Closed walks for free fermions on an infinite decorated chain of four sites per cell

Each site has one fermion mode, and the number of particles is free. H is the sum of h over all shifts of the site numbers by multiples of 4. Enclose the ground-state energy per cell, e₀, for
  (a) h = (c₁†c₄ − c₁†c₆ − c₂†c₃ + c₃†c₄ − 2c₄†c₅ + h.c.)
  (b) h = (−c₁†c₄ + c₁†c₆ − c₂†c₃ − c₃†c₄ − c₄†c₅ + h.c.)
  (c) h = (−c₁†c₄ − c₁†c₆ + c₂†c₃ − c₃†c₄ − c₄†c₅ + h.c.) + 2c₁†c₁ + 2c₂†c₂ + c₄†c₄

Bounds, including intermediate ones, are rounded outwards (lower ones down, upper ones up). Percentages come from the rounded numbers as printed.

(a) Let T be the one-particle matrix, with traces per cell. Filling its negative levels gives e₀ = (tr T − S)/2, with S = tr |T|. S is bounded through the traces of powers of T, which are sums over closed walks. Here tr T = 0. Applied to each site's unit vector, T, T² and T³ give the nonzero amplitudes (with × marking repeats)
  site 1: {−2, −1, 1}, {−2 ×3, 1 ×2, 6}, {−16, −7, −1, 1, 2 ×2, 4, 11}
  site 2: {−1 ×2}, {−1 ×2, 2 ×2}, {−7, −3, −1, 1, 2 ×3}
  site 3: {−1, 1}, {−2, 1 ×2, 2}, {−3, −2 ×2, −1 ×2, 2, 7}
  site 4: {−2, 1 ×2}, {−2 ×2, −1 ×2, 2, 6}, {−16, −2 ×2, −1 ×2, 4, 7, 11}
Their squared norms add up to tr T² = 6 + 2 + 2 + 6 = 16, tr T⁴ = 50 + 10 + 10 + 50 = 120 and tr T⁶ = 452 + 72 + 72 + 452 = 1048. By Hölder's inequality, √((tr T²)³/tr T⁴) ≤ S ≤ √(n tr T²) for n sites. That is √(16³/120) ≤ S ≤ √(4·16), or 5.8423 ≤ S ≤ 8.

By the rows' sums of absolute values, every level has a size x between 0 and 4. Sum over the levels a polynomial that is nonnegative there, and whose only odd power is x:
  (2x − 3)²(4 − x)(x + 7) = −4x⁴ + 139x² − 363x + 252, so S ≤ (−4·120 + 139·16 + 252·4)/363 = 2752/363 ≤ 7.5813
  (x² − 4x + 3)²(x² + 8x + 19) = x⁶ − 23x⁴ + 235x² − 384x + 171, so S ≤ (1048 − 23·120 + 235·16 + 171·4)/384 = 683/96 ≤ 7.1146
  x(2x − 5)²(4 − x)(36x² + 324x + 845) = −144x⁶ + 4504x⁴ − 56325x² + 84500x, so S ≥ (144·1048 − 4504·120 + 56325·16)/84500 ≥ 6.0548
Finally, e₀ = −S/2.

Hence −3.5573 ≤ e₀ ≤ −3.0274, a gap of 18% of the upper bound's depth below the spectrum's mean (at 0). A grid of wavevectors gives −3.469 (uncertified).

(b) Here tr T = 0. Applied to each site's unit vector, T, T² and T³ give the nonzero amplitudes
  site 1: {−1 ×2, 1}, {−1, 1 ×4, 3}, {−5 ×2, −1 ×2, 1, 4}
  site 2: {−1, 1}, {−1 ×2, 1, 2}, {−3, −1, 1 ×3, 4}
  site 3: {−1 ×2}, {−1, 1 ×2, 2}, {−4, −3, −1, 1 ×3}
  site 4: {−1 ×3}, {−1 ×2, 1 ×3, 3}, {−5 ×2, −4, −1 ×2, 1}
So tr T² = 3 + 2 + 2 + 3 = 10, tr T⁴ = 14 + 7 + 7 + 14 = 42 and tr T⁶ = 69 + 29 + 29 + 69 = 196. By Hölder's inequality, √(10³/42) ≤ S ≤ √(4·10), or 4.8795 ≤ S ≤ 6.3246.

Now x ≤ 3:
  (2x − 3)²(3 − x)(x + 6) = −4x⁴ + 99x² − 243x + 162, so S ≤ (−4·42 + 99·10 + 162·4)/243 = 490/81 ≤ 6.0494
  (x² − 3x + 2)²(x² + 6x + 11) = x⁶ − 12x⁴ + 75x² − 108x + 44, so S ≤ (196 − 12·42 + 75·10 + 44·4)/108 = 103/18 ≤ 5.7223
  x(x − 2)²(3 − x)(7x² + 49x + 100) = −7x⁶ + 131x⁴ − 1012x² + 1200x, so S ≥ (7·196 − 131·42 + 1012·10)/1200 = 599/120 ≥ 4.9916
Finally, e₀ = −S/2.

Hence −2.8612 ≤ e₀ ≤ −2.4958, a gap of 15% of the upper bound's depth below the spectrum's mean (at 0). A grid of wavevectors gives −2.745.

(c) Here tr T = 5. Applied to each site's unit vector, T, T² and T³ give the nonzero amplitudes
  site 1: {−1 ×3, 2}, {−4, −3 ×2, −1, 1 ×4, 7}, {−16, −12 ×2, −4, −1 ×2, 1, 3 ×2, 5 ×2, 24}
  site 2: {−1, 1, 2}, {−4, −1, 1 ×2, 2, 6}, {−16, −3, −1 ×3, 1, 5 ×2, 7, 18}
  site 3: {−1, 1}, {−1 ×2, 1 ×2, 2 ×2}, {−5, −4, −1 ×3, 1, 3 ×3, 7}
  site 4: {−1 ×3, 1}, {−3 ×2, −1 ×2, 1 ×4, 4}, {−12 ×2, −5, −3, −1 ×2, 1, 4 ×2, 5 ×2, 11}
So tr T² = 7 + 6 + 2 + 4 = 19, tr T⁴ = 88 + 59 + 12 + 40 = 199 and tr T⁶ = 1207 + 692 + 121 + 528 = 2548. By Hölder's inequality, √(19³/199) ≤ S ≤ √(4·19), or 5.8708 ≤ S ≤ 8.7178.

Now x ≤ 5:
  (x − 2)²(5 − x)(x + 9) = −x⁴ + 57x² − 196x + 180, so S ≤ (−199 + 57·19 + 180·4)/196 = 401/49 ≤ 8.1837
  (x² − 5x + 5)²(x² + 10x + 30) = x⁶ − 35x⁴ + 575x² − 1250x + 750, so S ≤ (2548 − 35·199 + 575·19 + 750·4)/1250 = 7.6064
  x(x − 3)²(5 − x)(11x² + 121x + 384) = −11x⁶ + 518x⁴ − 9531x² + 17280x, so S ≥ (11·2548 − 518·199 + 9531·19)/17280 = 7069/1152 ≥ 6.1362
Finally, e₀ = (5 − S)/2.

Hence −1.3032 ≤ e₀ ≤ −0.5681, a gap of 24% of the upper bound's depth below the spectrum's mean (at 5/2). A grid of wavevectors gives −1.155.